Sums of squares for a spin-½ chain with XIZ, XX and ZX terms

Each site n ∈ ℤ has a spin ½, with Pauli matrices Xₙ, Yₙ, Zₙ, and

H = Σₙ [XₙZₙ₊₂ − XₙXₙ₊₁ + 0.5 ZₙXₙ₊₁].

Bound the ground-state energy per site, e, by writing H as a constant plus squares.

Bounds are rounded outwards (lower ones down, upper ones up), but values after ≈ are rounded to the nearest. Gaps come from the printed numbers.

Term by term, e ≥ −2.5. Anticommuting terms do better: (X₁Z₃ − X₂X₃ + 0.5Z₂X₃)² = 2.25, so e ≥ −1.5.

A square A†A has a nonnegative mean, and a Pauli string's lies in [−1, 1]. Write ≃ for equality once summed over translates.
A = 12 − 8X₂X₃ + 5Z₂X₃ + 7X₁Z₃ has A†A = 282 − 192X₂X₃ + 120Z₂X₃ + 168X₁Z₃ ≃ 282 − 192X₁X₂ + 120Z₁X₂ + 168X₁Z₃.
B = 3 + iY₄ − 2X₃X₄ + 2X₁Z₃ + X₃Z₅ has B†B = 19 − 12X₃X₄ + 4X₃Z₄ − 4X₄Z₅ + 12X₁Z₃ + 6X₃Z₅ ≃ 19 − 12X₁X₂ + 18X₁Z₃.
The summand of H is then ≃ (1/240) A†A + (1/60) B†B − 179/120, so e ≥ −179/120 ≈ −1.4917.

Matrix-product states of bond dimension χ give e ≤ −1.410 (χ = 2) and −1.4207 (χ = 4 to 32). From its unrounded means, the best has ⟨A†A⟩ = 10.32 and ⟨B†B⟩ = 1.674. With their weights these contribute 0.0430 + 0.0279 = 0.0709, which up to rounding is its excess over −179/120. The best product state found has −1.4014, which puts the correlation energy at about 0.0193. Gaps to −1.4207 below are fractions of that.

A semidefinite program finds the best squares built from all strings, of limited length, in a window of sites, with leftover terms of H bounded by their size:

most factors | most sites spanned | window | strings | e ≥ | gap | time
1 | 1 | 4 | 13 | −1.895 | 25× | 0.01 s
1 | 1 | 12 | 37 | −1.895 | 25× | 0.02 s
2 | 2 | 4 | 40 | −1.496 | 390% | 0.02 s
2 | 2 | 10 | 112 | −1.452 | 162% | 0.1 s
2 | 3 | 6 | 100 | −1.4305 | 51% | 0.08 s
3 | 3 | 4 | 112 | −1.496 | 390% | 0.05 s
3 | 3 | 6 | 208 | −1.4238 | 16% | 0.5 s
2 | 3 | 10 | 184 | −1.4278 | 37% | 0.6 s
3 | 3 | 8 | 304 | −1.4222 | 7.8% | 3 s
3 | 4 | 6 | 397 | −1.4223 | 8.3% | 3 s

So −1.4222 ≤ e ≤ −1.4207. The lower bound comes from the row (3, 3, 8), by a separate certificate that is not printed.

uncertified mean | best row's optimum | trial state
XₙZₙ₊₂ | −0.466 | −0.461
XₙXₙ₊₁ | 0.748 | 0.752
ZₙXₙ₊₁ | −0.415 | −0.415